# Anderson's bound from overlapping clusters, with boundary terms: 3 electrons in 4 orbitals of NaS at 2.19 Å

NaS, with its nuclei 2.19 Å apart along z. We keep 3 electrons in 4 atom-centred combinations of ROHF/cc-pVDZ orbitals of the doublet, and freeze the other 24. They are 1 = sp(Na→S), 2 = sp(S→Na), 3 = p(S), 4 = sp(Na). Only the Coulomb integrals (pp|qq) and the larger exchange integrals (pq|pq) are kept, and the mean field of the others is included in h. Off-diagonal elements of h that are smaller than 30 millihartree are dropped.

H = Σ h_pq E_pq + ½ Σ (pq|rs) (E_pq E_rs − δ_qr E_ps), where E_pq = a†_p↑ a_q↑ + a†_p↓ a_q↓. It is defined by these rounded integrals, in units of 10 millihartree, with h_pq = h_qp and (pq|rs) = (qp|rs) = (rs|pq). Any others are zero.
h11 = −64, h22 = −159, h33 = −115, h44 = −43, h12 = −20, h14 = −3
(11|11) = 20, (11|22) = 24, (11|33) = 23, (11|44) = 15, (22|22) = 59, (22|33) = 46, (22|44) = 15, (33|33) = 45, (33|44) = 14, (44|44) = 22
(23|23) = 8

Proved bounds are rounded outwards, and the gaps between them come from the printed numbers. Means, estimates and other approximate numbers below are rounded one at a time, so a list of them can miss its exact total in the last digit, and one that shows as zero may just be small. The bounds and gains that are used to compare choices come from unrounded coefficients, so a proof with rounded ones can differ from them. Choices that are combined are tuned again together, so their gains do not simply add.

The aim is to bound the lowest energy E of 3 electrons from below. If H is a sum of terms H_c on small clusters, and each has the lowest level e_c, then every H_c − e_c is a sum of squares, and E ≥ Σ e_c. Let z1 = E_11 − 1 be the excess of electrons in orbital 1, S1 its spin, T12 = E_12 + E_21 a hop and P12 = (E_12² + E_21²)/2 a pair hop, and so on.

## A trial state

For an upper bound use a Gutzwiller state ψ. Start from the determinant with these molecular orbitals, given as unnormalized combinations of orbitals 1 to 4:
two electrons in (3, 10, 0, 0)
one up electron in (0, 0, 1, 0)
Expand it in occupations of the original orbitals, and multiply each term by g_p for every doubly occupied p, with g = (1, 0.8, 0.8, 0.8).
Summing exactly over its determinants gives ⟨z⟩ ≈ (−0.76, 0.76, 0.00, −1.00) and E ≤ −305.77.

## Making H short-ranged

Choose a few clusters so that every hop and exchange integral lies in one, preferring those whose couplings are strong and share an orbital: A = {1, 2, 3} and B = {1, 2, 4}. We allow at most four clusters of three orbitals, and stop sooner if an extra one would add little in that respect.
In terms of the z, H has the constant −248, the linear terms 8 z1 − 48.5 z2 − 13.5 z3 + 12 z4, and the repulsion ½ Σ J_pq z_p z_q, with J_pq = (pp|qq) − ½ (pq|pq) for p ≠ q and J_pp = (pp|pp). An exchange integral also contributes (pq|pq)(P_pq − 2 S_p·S_q). The repulsion reaches beyond the clusters, so split it into a part that fits inside them and a long-ranged part W(z) that is a sum of squares when the charges add up to zero. The more is kept inside, the less is lost with W. Tuned numerically for clusters that share each term equally, and rounded, the part inside is
−1.3 z1² + 16.7 z2² + 7.2 z3² + 8.3 z4² − 0.3 z1 z3 + 1.1 z1 z4 + 17.2 z2 z3 − 0.3 z2 z4
Exact elimination shows that the rest, W, is nonnegative for charges that add up to zero. So W(z − m) ≥ 0 for m = (−0.8, 0.8, 0, −1), which is near ⟨z⟩ and has the same sum as z. Dropping that square leaves W(z) − W(z − m), which has at most a constant and terms that are linear in z. Since Σ z = −1, we can also take a tuned chemical potential μ = −17.6 from every linear term and put it in the constant, which matters because the number of electrons in a cluster is not fixed. Then
H ≥ −232.044 + 12.82 z1 − 44.92 z2 − 8.7 z3 + 25.32 z4 − 1.3 z1² + 16.7 z2² + 7.2 z3² + 8.3 z4² − 0.3 z1 z3 + 1.1 z1 z4 + 17.2 z2 z3 − 0.3 z2 z4 − 20 T12 − 3 T14 − 16 S2·S3 + 8 P23

## Equal shares

Divide each term about equally among the clusters that contain it:
HA = 6.4 z1 − 22.5 z2 − 8.7 z3 − 0.7 z1² + 8.3 z2² + 7.2 z3² − 10 T12 − 0.3 z1 z3 + 17.2 z2 z3 − 16 S2·S3 + 8 P23
HB = 6.42 z1 − 22.42 z2 + 25.32 z4 − 0.6 z1² + 8.4 z2² + 8.3 z4² − 10 T12 + 1.1 z1 z4 − 3 T14 − 0.3 z2 z4

| cluster | lowest level, rounded down, with its three best numbers of electrons |
| --- | --- |
| A | −29.37 with 2 (singlet); −29.31 with 3 (doublet); −20.68 with 4 (singlet) |
| B | −44.87 with 2 (singlet); −36.26 with 3 (doublet); −27.79 with 4 (singlet) |

So E ≥ −232.044 − 29.37 − 44.87 = −306.284.

## Where the clusters disagree

The bound can be low because we dropped a square, or because the separate ground states of the clusters fail to fit together into one state of all the electrons. To fit, they must at least agree about the orbitals that they share. We compare seven types of operator on those orbitals: charges, squared charges, products of charges, hops, spin couplings, pair hops and hops times charges, by which we mean (z_p + z_q) T_pq. Here are the means in those ground states, for up to three operators of each type, on which they differ most.

| operator | in each cluster | in ψ |
| --- | --- | --- |
| z1 | −0.90 in A, −0.73 in B | −0.76 |
| z2 | 0.81 in A, 0.72 in B | 0.76 |
| z1² | 0.91 in A, 0.75 in B | 0.78 |
| z2² | 0.91 in A, 0.75 in B | 0.78 |
| z1 z2 | −0.82 in A, −0.75 in B | −0.78 |
| T12 | 0.83 in A, 1.37 in B | 1.29 |
| S1·S2 | −0.07 in A, −0.19 in B | −0.16 |
| P12 | 0.08 in A, 0.19 in B | 0.17 |

Adding x times an operator to one cluster and taking it from another leaves the sum unchanged. To first order it raises the bound by x times the difference of the means, so it should be added where its mean is larger. But that holds only until another level of a cluster becomes its lowest, which can be almost at once, as tuning μ tends to leave two levels nearly tied. So the means are only a guide. Even operators that aren't in H can be moved.

Here is the bound when some types of operator may be moved in the best way, with μ and the split of the repulsion tuned again each time (computed, not proved). With exactly equal shares it is about −306.18, and all the types together would give about −306.03. To find which of them matter, add them one at a time, best first. Stop at four, or once all the rest would gain less than 1 millihartree or 8% of the remaining gap to the upper bound. Besides rounding, two things can make a proof fall short of these bounds: its tuning favours small coefficients, and leaves W a safety margin.

Alone: charges, −306.17; squared charges, −306.17; products of charges, −306.18; hops, −306.12; spin couplings, −306.17; pair hops, −306.18; hops times charges, −306.17. Take the hops.

## A second bound

Tuned again for that choice, and rounded, the part inside is
0.5 z2² + 9.4 z3² + 10 z4² − 14.9 z1 z2 + 4.1 z1 z4 − 14.9 z2 z4
Exact elimination shows that the new W is also nonnegative for charges that add up to zero. With the same m, and μ = −21.1,
H ≥ −212.764 + 33.32 z1 − 42.02 z2 + 8.8 z3 + 46.3 z4 + 0.5 z2² + 9.4 z3² + 10 z4² − 14.9 z1 z2 + 4.1 z1 z4 − 14.9 z2 z4 − 20 T12 − 3 T14 − 16 S2·S3 + 8 P23

Letting the hops move, and rounding, gives
HA = 16.7 z1 − 21 z2 + 8.8 z3 + 0.3 z2² + 9.4 z3² − 7.5 z1 z2 − 14.6 T12 − 16 S2·S3 + 8 P23
HB = 16.62 z1 − 21.02 z2 + 46.3 z4 + 0.2 z2² + 10 z4² − 7.4 z1 z2 − 5.4 T12 + 4.1 z1 z4 − 3 T14 − 14.9 z2 z4

| cluster | lowest level, rounded down, with its three best numbers of electrons |
| --- | --- |
| A | −41.79 with 2 (singlet); −41.77 with 3 (doublet); −26.19 with 4 (triplet) |
| B | −49.9 with 0 (singlet); −50.28 with 1 (doublet); −51.62 with 2 (singlet) |

So E ≥ −212.764 − 41.79 − 51.62 = −306.174.

The lower bound is at most 0.41 below the upper bound. Evaluating each nonnegative part in ψ shows where that slack lies.

| part | slack |
| --- | --- |
| the dropped square W(z − m) | 0.02 |
| cluster A, above its lowest level | 0.30 |
| cluster B, above its lowest level | 0.08 |
| rounding of the total and of the rows above | 0.01 |

## Result

So, rounding outwards, −306.18 ≤ E ≤ −305.77 is proved for this Hamiltonian. The window is 0.41 wide (about 4.1 millihartree). Diagonalizing in floating point gives E ≈ −306.03, which isn't part of the proof.

# The same method for 3 electrons in 4 orbitals of NaS at 3.25 Å

NaS, with its nuclei 3.25 Å apart along z. We keep 3 electrons in 4 atom-centred combinations of ROHF/cc-pVDZ orbitals of the doublet, and freeze the other 24. They are 1 = sp(Na→S), 2 = sp(S→Na), 3 = p(S), 4 = sp(Na). Only the Coulomb integrals (pp|qq) and the larger exchange integrals (pq|pq) are kept, and the mean field of the others is included in h. Off-diagonal elements of h that are smaller than 30 millihartree are dropped.

H = Σ h_pq E_pq + ½ Σ (pq|rs) (E_pq E_rs − δ_qr E_ps), where E_pq = a†_p↑ a_q↑ + a†_p↓ a_q↓. It is defined by these rounded integrals, in units of 10 millihartree, with h_pq = h_qp and (pq|rs) = (qp|rs) = (rs|pq). Any others are zero.
h11 = −59, h22 = −127, h33 = −107, h44 = −37, h12 = −10, h14 = −5
(11|11) = 23, (11|22) = 22, (11|33) = 19, (11|44) = 15, (22|22) = 55, (22|33) = 43, (22|44) = 12, (33|33) = 46, (33|44) = 11, (44|44) = 22
(23|23) = 4

The aim is to bound the lowest energy E of 3 electrons from below.

## A trial state

For an upper bound use a Gutzwiller state ψ. Start from the determinant with these molecular orbitals, given as unnormalized combinations of orbitals 1 to 4:
two electrons in (6, 20, 0, 1)
one up electron in (0, 0, 1, 0)
Expand it in occupations of the original orbitals, and multiply each term by g_p for every doubly occupied p, with g = (1, 0.55, 1, 0.9).
Summing exactly over its determinants gives ⟨z⟩ ≈ (−0.60, 0.59, 0.00, −0.99) and E ≤ −234.27.

## Making H short-ranged

Choose a few clusters so that every hop and exchange integral lies in one, preferring those whose couplings are strong and share an orbital: A = {1, 2, 3} and B = {1, 2, 4}. We allow at most four clusters of three orbitals, and stop sooner if an extra one would add little in that respect.
In terms of the z, H has the constant −210, the linear terms 8.5 z1 − 24.5 z2 − 13 z3 + 12 z4, and the repulsion ½ Σ J_pq z_p z_q, with J_pq = (pp|qq) − ½ (pq|pq) for p ≠ q and J_pp = (pp|pp). An exchange integral also contributes (pq|pq)(P_pq − 2 S_p·S_q). The repulsion reaches beyond the clusters, so split it into a part that fits inside them and a long-ranged part W(z) that is a sum of squares when the charges add up to zero. Tuned numerically for clusters that share each term equally, and rounded, the part inside is
−z1² + 18 z2² + 14.5 z3² + 8.5 z4² − 2 z1 z3 + 23 z2 z3
Exact elimination shows that the rest, W, is nonnegative for charges that add up to zero. So W(z − m) ≥ 0 for m = (−0.6, 0.6, 0, −1), which is near ⟨z⟩ and has the same sum as z. Dropping that square leaves W(z) − W(z − m), which has at most a constant and terms that are linear in z. Since Σ z = −1, we can also take a tuned chemical potential μ = −17.6 from every linear term and put it in the constant, which matters because the number of electrons in a cluster is not fixed. Then
H ≥ −196.7 + 9.3 z1 − 20.7 z2 − 8.2 z3 + 22.8 z4 − z1² + 18 z2² + 14.5 z3² + 8.5 z4² − 2 z1 z3 + 23 z2 z3 − 10 T12 − 5 T14 − 8 S2·S3 + 4 P23

## Equal shares

Divide each term about equally among the clusters that contain it:
HA = 4.7 z1 − 10.3 z2 − 8.2 z3 − 0.5 z1² + 9 z2² + 14.5 z3² − 5 T12 − 2 z1 z3 + 23 z2 z3 − 8 S2·S3 + 4 P23
HB = 4.6 z1 − 10.4 z2 + 22.8 z4 − 0.5 z1² + 9 z2² + 8.5 z4² − 5 T12 − 5 T14

| cluster | lowest level, rounded down, with its three best numbers of electrons |
| --- | --- |
| A | −11.72 with 2 (singlet); −11.74 with 3 (doublet); −4.85 with 4 (triplet) |
| B | −20.41 with 1 (doublet); −26.25 with 2 (singlet); −21.34 with 3 (doublet) |

So E ≥ −196.7 − 11.74 − 26.25 = −234.69.

## Where the clusters disagree

The bound can be low because we dropped a square, or because the separate ground states of the clusters fail to fit together into one state of all the electrons. Here are the means in those ground states, for up to three operators of each type, on which they differ most.

| operator | in each cluster | in ψ |
| --- | --- | --- |
| z2 | 0.61 in A, 0.59 in B | 0.59 |
| T12 | 1.51 in A, 1.54 in B | 1.55 |

Here is the bound when some types of operator may be moved in the best way, with μ and the split of the repulsion tuned again each time (computed, not proved). With exactly equal shares it is about −234.67, and all the types together would give about −234.49.

Alone: charges, −234.60; squared charges, −234.61; products of charges, −234.65; hops, −234.65; spin couplings, −234.65; pair hops, −234.67; hops times charges, −234.62. Take the charges.

Adding next: squared charges, −234.60; products of charges, −234.60; hops, −234.57; spin couplings, −234.58; pair hops, −234.60; hops times charges, −234.60. Take the hops.

## A second bound

Tuned again for that choice, and rounded, the part inside is
7.1 z2² + 11.2 z3² + 11.7 z4² − 9.8 z1 z2 − 4.2 z1 z3 + 4.3 z1 z4 + 8.9 z2 z3 − 7.6 z2 z4
Exact elimination shows that the new W is also nonnegative for charges that add up to zero. With the same m, and μ = −19,
H ≥ −184.996 + 22.08 z1 − 19.7 z2 + 0.34 z3 + 37.74 z4 + 7.1 z2² + 11.2 z3² + 11.7 z4² − 9.8 z1 z2 − 4.2 z1 z3 + 4.3 z1 z4 + 8.9 z2 z3 − 7.6 z2 z4 − 10 T12 − 5 T14 − 8 S2·S3 + 4 P23

Letting the charges and hops move, and rounding, gives
HA = 11 z1 − 5.5 z2 + 0.34 z3 + 3.5 z2² + 11.2 z3² − 4.9 z1 z2 − 6.3 T12 − 4.2 z1 z3 + 8.9 z2 z3 − 8 S2·S3 + 4 P23
HB = 11.08 z1 − 14.2 z2 + 37.74 z4 + 3.6 z2² + 11.7 z4² − 4.9 z1 z2 − 3.7 T12 + 4.3 z1 z4 − 5 T14 − 7.6 z2 z4

| cluster | lowest level, rounded down, with its three best numbers of electrons |
| --- | --- |
| A | −6.9 with 1 (doublet); −14.7 with 2 (singlet); −14.7 with 3 (doublet) |
| B | −33.63 with 1 (doublet); −34.92 with 2 (singlet); −32.13 with 3 (doublet) |

So E ≥ −184.996 − 14.7 − 34.92 = −234.616.

The lower bound is at most 0.35 below the upper bound.

| part | slack |
| --- | --- |
| the dropped square W(z − m) | 0.03 |
| cluster A, above its lowest level | 0.27 |
| cluster B, above its lowest level | 0.04 |
| rounding of the total and of the rows above | 0.01 |

## Result

So, rounding outwards, −234.62 ≤ E ≤ −234.27 is proved for this Hamiltonian. The window is 0.35 wide (about 3.5 millihartree). Diagonalizing in floating point gives E ≈ −234.48, which isn't part of the proof.

# The same method for 3 electrons in 4 orbitals of NaS at 4.50 Å

NaS, with its nuclei 4.50 Å apart along z. We keep 3 electrons in 4 atom-centred combinations of ROHF/cc-pVDZ orbitals of the doublet, and freeze the other 24. They are 1 = sp(Na→S), 2 = p(S→Na), 3 = py(S), 4 = sp(Na). Only the Coulomb integrals (pp|qq) and the larger exchange integrals (pq|pq) are kept, and the mean field of the others is included in h. Off-diagonal elements of h that are smaller than 30 millihartree are dropped.

H = Σ h_pq E_pq + ½ Σ (pq|rs) (E_pq E_rs − δ_qr E_ps), where E_pq = a†_p↑ a_q↑ + a†_p↓ a_q↓. It is defined by these rounded integrals, in units of 10 millihartree, with h_pq = h_qp and (pq|rs) = (qp|rs) = (rs|pq). Any others are zero.
h11 = −48, h22 = −107, h33 = −101, h44 = −33, h12 = −4, h14 = −5
(11|11) = 23, (11|22) = 17, (11|33) = 15, (11|44) = 15, (22|22) = 48, (22|33) = 41, (22|44) = 10, (33|33) = 46, (33|44) = 9, (44|44) = 21
(23|23) = 3

The aim is to bound the lowest energy E of 3 electrons from below.

## A trial state

For an upper bound use a Gutzwiller state ψ. Start from the determinant with these molecular orbitals, given as unnormalized combinations of orbitals 1 to 4:
two electrons in (4, 25, 0, 2)
one up electron in (0, 0, 1, 0)
Expand it in occupations of the original orbitals, and multiply each term by g_p for every doubly occupied p, with g = (1, 0.25, 1, 0.6).
Summing exactly over its determinants gives ⟨z⟩ ≈ (−0.59, 0.48, 0.00, −0.90) and E ≤ −193.42.

## Making H short-ranged

Choose a few clusters so that every hop and exchange integral lies in one, preferring those whose couplings are strong and share an orbital: A = {1, 2, 3} and B = {1, 2, 4}. We allow at most four clusters of three orbitals, and stop sooner if an extra one would add little in that respect.
In terms of the z, H has the constant −183.5, the linear terms 10.5 z1 − 16.5 z2 − 14.5 z3 + 11.5 z4, and the repulsion ½ Σ J_pq z_p z_q, with J_pq = (pp|qq) − ½ (pq|pq) for p ≠ q and J_pp = (pp|pp). An exchange integral also contributes (pq|pq)(P_pq − 2 S_p·S_q). The repulsion reaches beyond the clusters, so split it into a part that fits inside them and a long-ranged part W(z) that is a sum of squares when the charges add up to zero. Tuned numerically for clusters that share each term equally, and rounded, the part inside is
−z1² + 11.7 z2² + 14.4 z3² + 6.2 z4² − 6.4 z1 z2 − 4 z1 z3 − 1.4 z1 z4 + 18.7 z2 z3 − 3.7 z2 z4
Exact elimination shows that the rest, W, is nonnegative for charges that add up to zero. So W(z − m) ≥ 0 for m = (−0.6, 0.5, 0, −0.9), which is near ⟨z⟩ and has the same sum as z. Dropping that square leaves W(z) − W(z − m), which has at most a constant and terms that are linear in z. Since Σ z = −1, we can also take a tuned chemical potential μ = −13.2 from every linear term and put it in the constant, which matters because the number of electrons in a cluster is not fixed. Then
H ≥ −177.029 + 5.64 z1 − 17.37 z2 − 10.4 z3 + 13.97 z4 − z1² + 11.7 z2² + 14.4 z3² + 6.2 z4² − 6.4 z1 z2 − 4 z1 z3 − 1.4 z1 z4 + 18.7 z2 z3 − 3.7 z2 z4 − 4 T12 − 5 T14 − 6 S2·S3 + 3 P23

## Equal shares

Divide each term about equally among the clusters that contain it:
HA = 2.8 z1 − 8.7 z2 − 10.4 z3 − 0.5 z1² + 5.8 z2² + 14.4 z3² − 3.2 z1 z2 − 2 T12 − 4 z1 z3 + 18.7 z2 z3 − 6 S2·S3 + 3 P23
HB = 2.84 z1 − 8.67 z2 + 13.97 z4 − 0.5 z1² + 5.9 z2² + 6.2 z4² − 3.2 z1 z2 − 2 T12 − 1.4 z1 z4 − 5 T14 − 3.7 z2 z4

| cluster | lowest level, rounded down, with its three best numbers of electrons |
| --- | --- |
| A | −5.04 with 2 (singlet); −5.06 with 3 (doublet); −3.8 with 5 (doublet) |
| B | −12.79 with 1 (doublet); −12.77 with 2 (singlet); −12.71 with 4 (singlet) |

So E ≥ −177.029 − 5.06 − 12.79 = −194.879.

## Where the clusters disagree

The bound can be low because we dropped a square, or because the separate ground states of the clusters fail to fit together into one state of all the electrons. Here are the means in those ground states, for up to three operators of each type, on which they differ most.

| operator | in each cluster | in ψ |
| --- | --- | --- |
| z1 | −0.63 in A, −0.98 in B | −0.59 |
| z2 | 0.63 in A, −0.02 in B | 0.48 |
| z1² | 0.63 in A, 0.98 in B | 0.60 |
| z2² | 0.63 in A, 0.02 in B | 0.50 |
| z1 z2 | −0.63 in A, 0.00 in B | −0.50 |
| T12 | 1.40 in A, 0.27 in B | 1.42 |
| S1·S2 | −0.24 in A, 0.00 in B | −0.30 |
| P12 | 0.10 in A, 0.00 in B | 0.10 |
| (z1 + z2) T12 | 0.00 in A, −0.27 in B | −0.03 |

Here is the bound when some types of operator may be moved in the best way, with μ and the split of the repulsion tuned again each time (computed, not proved). With exactly equal shares it is about −194.78, and all the types together would give about −193.92.

Alone: charges, −194.05; squared charges, −194.08; products of charges, −194.73; hops, −194.73; spin couplings, −194.43; pair hops, −194.77; hops times charges, −194.76. Take the charges.

Adding next: squared charges, −194.05; products of charges, −194.05; hops, −194.02; spin couplings, −193.93; pair hops, −194.05; hops times charges, −194.05. Take the spin couplings.

## A second bound

Tuned again for that choice, and rounded, the part inside is
1.2 z1² + 11.9 z2² + 13.3 z3² + 11.1 z4² − 5.3 z1 z2 − 4.9 z1 z3 + 5.4 z1 z4 + 17.8 z2 z3 − 1.4 z2 z4
Exact elimination shows that the new W is also nonnegative for charges that add up to zero. With the same m, and μ = −13.4,
H ≥ −169.711 + 14.05 z1 − 14.64 z2 − 10.29 z3 + 25.92 z4 + 1.2 z1² + 11.9 z2² + 13.3 z3² + 11.1 z4² − 5.3 z1 z2 − 4.9 z1 z3 + 5.4 z1 z4 + 17.8 z2 z3 − 1.4 z2 z4 − 4 T12 − 5 T14 − 6 S2·S3 + 3 P23

Letting the charges and spin couplings move, and rounding, gives
HA = 4.8 z1 − 7.6 z2 − 10.29 z3 + 0.6 z1² + 6 z2² + 13.3 z3² − 2.6 z1 z2 − 2 T12 + 2.8 S1·S2 − 4.9 z1 z3 + 17.8 z2 z3 − 6 S2·S3 + 3 P23
HB = 9.25 z1 − 7.04 z2 + 25.92 z4 + 0.6 z1² + 5.9 z2² + 11.1 z4² − 2.7 z1 z2 − 2 T12 − 2.8 S1·S2 + 5.4 z1 z4 − 5 T14 − 1.4 z2 z4

| cluster | lowest level, rounded down, with its three best numbers of electrons |
| --- | --- |
| A | −5.91 with 2 (triplet); −5.98 with 3 (doublet); −2.26 with 4 (triplet) |
| B | −18.36 with 1 (doublet); −18.31 with 2 (singlet); −18.04 with 3 (doublet) |

So E ≥ −169.711 − 5.98 − 18.36 = −194.051.

The lower bound is at most 0.64 below the upper bound.

| part | slack |
| --- | --- |
| the dropped square W(z − m) | 0.03 |
| cluster A, above its lowest level | 0.46 |
| cluster B, above its lowest level | 0.14 |
| rounding of the total and of the rows above | 0.01 |

## Result

So, rounding outwards, −194.06 ≤ E ≤ −193.42 is proved for this Hamiltonian. The window is 0.64 wide (about 6.4 millihartree). Diagonalizing in floating point gives E ≈ −193.89, which isn't part of the proof.